Anticommutation bounds for the Kitaev–Ising model on a ring of 12

With Pauli matrices X, Y, Z on 12 sites, H is the sum of
−ZᵢZⱼ − 4XᵢXⱼ on i–j = 3–4, 6–7, 10–11
−ZᵢZⱼ − 4YᵢYⱼ on i–j = 1–12, 2–3, 4–5, 8–9
−5ZᵢZⱼ on i–j = 1–2, 5–6, 7–8, 9–10, 11–12
Bound its lowest eigenvalue E₀.

Bounds, including those on the stars' eigenvalues, are rounded outwards (lower ones down, upper ones up). Percentages come from the printed bounds.

The 19 terms alone give E₀ ≥ −7×1 − 7×4 − 5×5 = −60. If strings P anticommute in pairs, (Σ cP)² = Σ c². Split H into such groups, and add up their minima:
  −4X₃X₄ − 4Y₄Y₅ ≥ −√32
  −4X₆X₇ − 5Z₅Z₆ ≥ −√41
  −4X₁₀X₁₁ − 5Z₉Z₁₀ ≥ −√41
  −4Y₁Y₁₂ − 5Z₁₁Z₁₂ ≥ −√41
  −4Y₂Y₃ − 5Z₁Z₂ ≥ −√41
  −4Y₈Y₉ − 5Z₇Z₈ ≥ −√41
  the 7 terms left, one by one, ≥ −7
So E₀ ≥ −7×1 − √32 − 5×√41 ≥ −44.673.

Halving some terms between two groups does better:
  −Z₃Z₄ − 2Y₂Y₃ ≥ −√5
  −2X₃X₄ − Z₂Z₃ ≥ −√5
  −2X₃X₄ − Z₄Z₅ ≥ −√5
  −4X₆X₇ − 5Z₇Z₈ ≥ −√41
  −4X₁₀X₁₁ − 5Z₁₁Z₁₂ ≥ −√41
  −4Y₁Y₁₂ − 2.5Z₁Z₂ ≥ −√22.25
  −2Y₂Y₃ − 2.5Z₁Z₂ ≥ −√10.25
  −4Y₄Y₅ − 5Z₅Z₆ ≥ −√41
  −4Y₈Y₉ − 5Z₉Z₁₀ ≥ −√41
  the 4 terms left, one by one, ≥ −4
So E₀ ≥ −3×√5 − 4×1 − 4×√41 − √22.25 − √10.25 ≥ −44.240.

Or split H into stars, each with half of each of one site's bonds. Their lowest eigenvalues are at least −3.702 for {1,2,5…12} and −3.373 for {3,4}, so E₀ ≥ −43.766.

From above, take a stabilizer state with Z₃Z₄ = X₃X₄ = Z₆Z₇ = Z₁₀Z₁₁ = Z₁Z₁₂ = Z₈Z₉ = Z₁Z₂ = Z₅Z₆ = Z₇Z₈ = Z₉Z₁₀ = Z₁₁Z₁₂ = +1. The other 8 terms average 0, as each anticommutes with one of these (X₆X₇ with Z₅Z₆, X₁₀X₁₁ with Z₉Z₁₀, Y₁Y₁₂ with Z₁Z₂, Z₂Z₃ with X₃X₄, Y₂Y₃ with Z₃Z₄, Z₄Z₅ with X₃X₄, Y₄Y₅ with Z₃Z₄, Y₈Y₉ with Z₇Z₈). So E₀ ≤ −5×5 − 4 − 5×1 = −34.

A Lanczos vector on 4096 states certifies E₀ ≤ −40.02597. Relative to that upper bound, the groups are 11% off, the stars 9.3% and the stabilizer state 15%. A moment bound minimizes ⟨H⟩ requiring only ⟨O†O⟩ ≥ 0, for O in the span of 1 and:
  the 36 single Paulis (86 moments after symmetry): no gain over −60
  the 19 terms, knowing only which anticommute (Lovász): E₀ ≥ −43.699, 9.2% off
  the terms, with their true products (174 moments): E₀ ≥ −43.699, 9.2% off
  + all strings on a site or bond (452 moments, 0.1 s): E₀ ≥ −41.100, 2.7% off
  + products of touching terms (790 moments, 0.3 s): E₀ ≥ −40.174, 0.37% off
  + products of any two terms (3477 moments, 13 s): E₀ ≥ −40.0261, <0.001% off

Uncertified means of each type of term:
term | Lovász | last relaxation | a ground state
ZZ on 3–4, 6–7, 10–11 | 0.919 | 0.889 | 0.889
XX | 0.689 | 0.549 | 0.549
ZZ on 1–12, 2–3, 4–5, … | 0.828 | 0.834 | 0.834
YY | 0.655 | 0.532 | 0.532
ZZ on 1–2, 5–6, 7–8, … | 0.756 | 0.757 | 0.757